A band-filling lower bound for the Kondo lattice model on the two-leg ladder at n = 1

Spin-½ electrons move on an infinite one-dimensional lattice with sites A and B in each cell. Each site i also has a localized spin ½, labelled i′. Each cell's bonds, with the far end's cell offset in brackets, are of two types:
  α (legs): A–A(1), B–B(1), with t = 1
  β (rungs): A–B, with t = 0.7
Each site has three bonds.

  H = −Σ_bonds t T_ij + Σ_sites J_K S_i·S_i′,

with T_ij = Σ_σ (c†_iσ c_jσ + h.c.), n_i = n_i↑ + n_i↓ and S_i the spin at i. Here J_K = 1.5. There is n = 1 electron per site, and e is the ground-state energy per site. How well does Pauli's principle for composite fermions bound e?

Bounds are rounded outwards (lower ones down, upper ones up), and a tiny safety margin can shift even round values. Gaps and percentages come from the printed numbers.

All sites are equivalent, so a ground state averaged over lattice symmetries and spin rotations has ⟨n_iσ⟩ = 1/2. Let F_i = (S_i′·σ)c_i, with σ the Pauli matrices, and y = S_i·S_i′. Summed over spin, c†F = 2y and F†F = (3/4)n_i − 2y. The mean anticommutators are 1 for c and 3/4 − 2⟨y⟩ for F, with no cross term, and ⟨y⟩ ≥ −3/4 makes the latter at most 9/4. For any μ and λ, H − (μ − 3λ/4)N is a quadratic form in (c, F), and each level ε of the hopping matrix gives it the block [[ε − μ, 0.375 + λ/2], [0.375 + λ/2, λ]]. Since 0 ≤ A†A ≤ {A, A†} for any sum A of these operators, the matching block of occupations lies between 0 and diag(1, 9/4). Its least energy f is the sum of the negative eigenvalues of that diagonal matrix times the form's block. They solve E² − τE + D = 0, with τ the product's trace and D its determinant. With both spins,
  e ≥ μ − 0.75λ + 2 avg f(ε),
where avg is the mean over the levels.

At wave number k the levels solve ε² + (4 cos k)ε + 1.51 + 2 cos 2k = 0. Let w sum the products of t over the walks of j steps from A to each site. By j:
    1: 1 on A(−1), A(1); 0.7 on B. Σw² = 2.49.
    2: 2.49 on A; 1.4 on B(−1), B(1); 1 on A(−2), A(2). Σw² = 12.1201.
    3: 4.543 on B; 4.47 on A(−1), A(1); 2.1 on B(−2), B(2); 1 on A(−3), A(3). Σw² = 71.420649.
    4: 12.1201 on A; 9.772 on B(−1), B(1); 6.94 on A(−2), A(2); 2.8 on B(−3), B(3); 1 on A(−4), A(4). Σw² ≈ 451.89.
The moment M_j = avg ε^j is (−1)^j w at the start, and M_2j = Σw². So M_2 = 2.49, M_4 = 12.1201, M_6 = 71.420649 and M_8 ≈ 451.89, and odd ones vanish. Numbers marked ≈ are rounded from exact fractions, which the later steps use.

A site's |t| add up to 2.7, so x = ε/2.7 lies in [−1, 1], and any polynomial p(x) ≤ f there gives a bound. It suffices that p ≤ 0, p ≤ τ and p² − τp + D ≥ 0, which exact root isolation confirms. The mean of x^j is M_j/2.7^j, shown rounded where it is long.
  μ = −0.2, λ = 0.1: τ = ε + 0.425, D = 0.225ε − 2313/6400, p = −0.984x² + 1.363x − 0.473, and −0.275 + 2(−0.473 − 0.984 × 83/243) gives e ≥ −1.8932.
  μ = −0.2, λ = 0.1: τ = ε + 0.425, D = 0.225ε − 2313/6400, p = 0.301x⁴ − 0.059x³ − 1.179x² + 1.38x − 0.444, and −0.275 + 2(−0.444 − 1.179 × 83/243 + 0.301 × 0.22806) gives e ≥ −1.8312.
  μ = −0.1, λ = 0.1: τ = ε + 0.325, D = 0.225ε − 2457/6400, p = −0.18x⁶ + 0.075x⁵ + 0.571x⁴ − 0.184x³ − 1.278x² + 1.477x − 0.485, and −0.175 + 2(−0.485 − 1.278 × 83/243 + 0.571 × 0.22806 − 0.18 × 0.18435) gives e ≥ −1.8240.
For the last, with each entry rounded from its exact value:
ε | τ | D | roots | f | p
−2.7 | −2.375 | −0.991 | −2.737, 0.362 | −2.737 | −2.740
−2.025 | −1.700 | −0.840 | −2.100, 0.400 | −2.100 | −2.103
−1.35 | −1.025 | −0.688 | −1.487, 0.462 | −1.487 | −1.489
−0.675 | −0.350 | −0.536 | −0.928, 0.578 | −0.928 | −0.929
0 | 0.325 | −0.384 | −0.478, 0.803 | −0.478 | −0.485
0.675 | 1.000 | −0.232 | −0.194, 1.194 | −0.194 | −0.196
1.35 | 1.675 | −0.080 | −0.047, 1.722 | −0.047 | −0.054
2.025 | 2.350 | 0.072 | 0.031, 2.319 | 0 | −0.007
2.7 | 3.025 | 0.224 | 0.076, 2.949 | 0 | −0.004

Upper bounds come from trial states. Uncorrelated sites, filled at random so as to minimize just the on-site terms, have energy −1.125. A Fermi sea among frozen local spins (hardly any net spin) gives e ≤ −1.4336. Matrix-product states of bond dimension 16, 40 and 100 give e ≤ −1.5525, −1.6360 and −1.6591. A gap is the distance from a lower bound to −1.6591, relative to the energy −1.125 + 1.6591 = 0.5341 gained over the uncorrelated sites.

Higher degrees use longer walks:
highest degree allowed | μ | λ | lower bound | gap | seconds
2 | −0.2 | 0.1 | −1.8932 | 44% | 0.2
4 | −0.2 | 0.1 | −1.8312 | 32% | 0.2
6 | −0.1 | 0.1 | −1.8240 | 31% | 0.2
8 | −0.13 | 0.07 | −1.8147 | 29% | 0.3
12 | −0.13 | 0.07 | −1.8136 | 29% | 0.4
16 | −0.13 | 0.07 | −1.8134 | 29% | 0.5
24 | −0.13 | 0.07 | −1.8133 | 29% | 0.8

Bounding the two parts of H separately gives −1.3580 for the free band (at degree 24) and −1.125 for the on-site term, or −2.4830 together, a gap of 154%. The table's last row closes 81% of that. With λ = 0, which leaves out the identity for F†F, degree 24 gives −1.8427 in place of −1.8133.

Anderson's bound instead spreads one cell of H over equivalent terms of an operator h on the sites A0 A1 B1 A2, numbered from 1, and takes its lowest level over all particle numbers. Sites are named by position, so B1 is site B of cell 1. The best weights round to
  h = −2(T_12 + T_24)/2 − 0.7 T_23 + 3 S_2·S_2′.
With 0, 1, 2, … electrons the lowest levels are about 0.00, −3.06, −3.586, −3.586, −3.586, −3.586, −3.586, −3.06, 0.00. The proved minimum gives e ≥ −3.5863/2 ≥ −1.7932.
Below, J_K varies, and new upper bounds are from mean-field states or uncorrelated sites.
J_K | separate parts | degree 24 | cluster | upper bound
0.375 | −1.6392 | −1.3983 | −1.5875 | −1.3592
0.75 | −1.9205 | −1.5005 | −1.6209 | −1.3766
1.5 | −2.4830 | −1.8133 | −1.7932 | −1.6591
3 | −3.6080 | −2.6661 | −2.5569 | −2.2500
6 | −5.8580 | −4.7107 | −4.6417 | −4.5000
The cluster beats the degree-24 bound at J_K = 1.5, 3 and 6.

Result: −1.7932 ≤ e ≤ −1.6591, a gap of 25%. The lower bound comes from the cluster, as worked above. The best mean-field energy found, −1.4336, is too high by 0.2255 to 0.3596.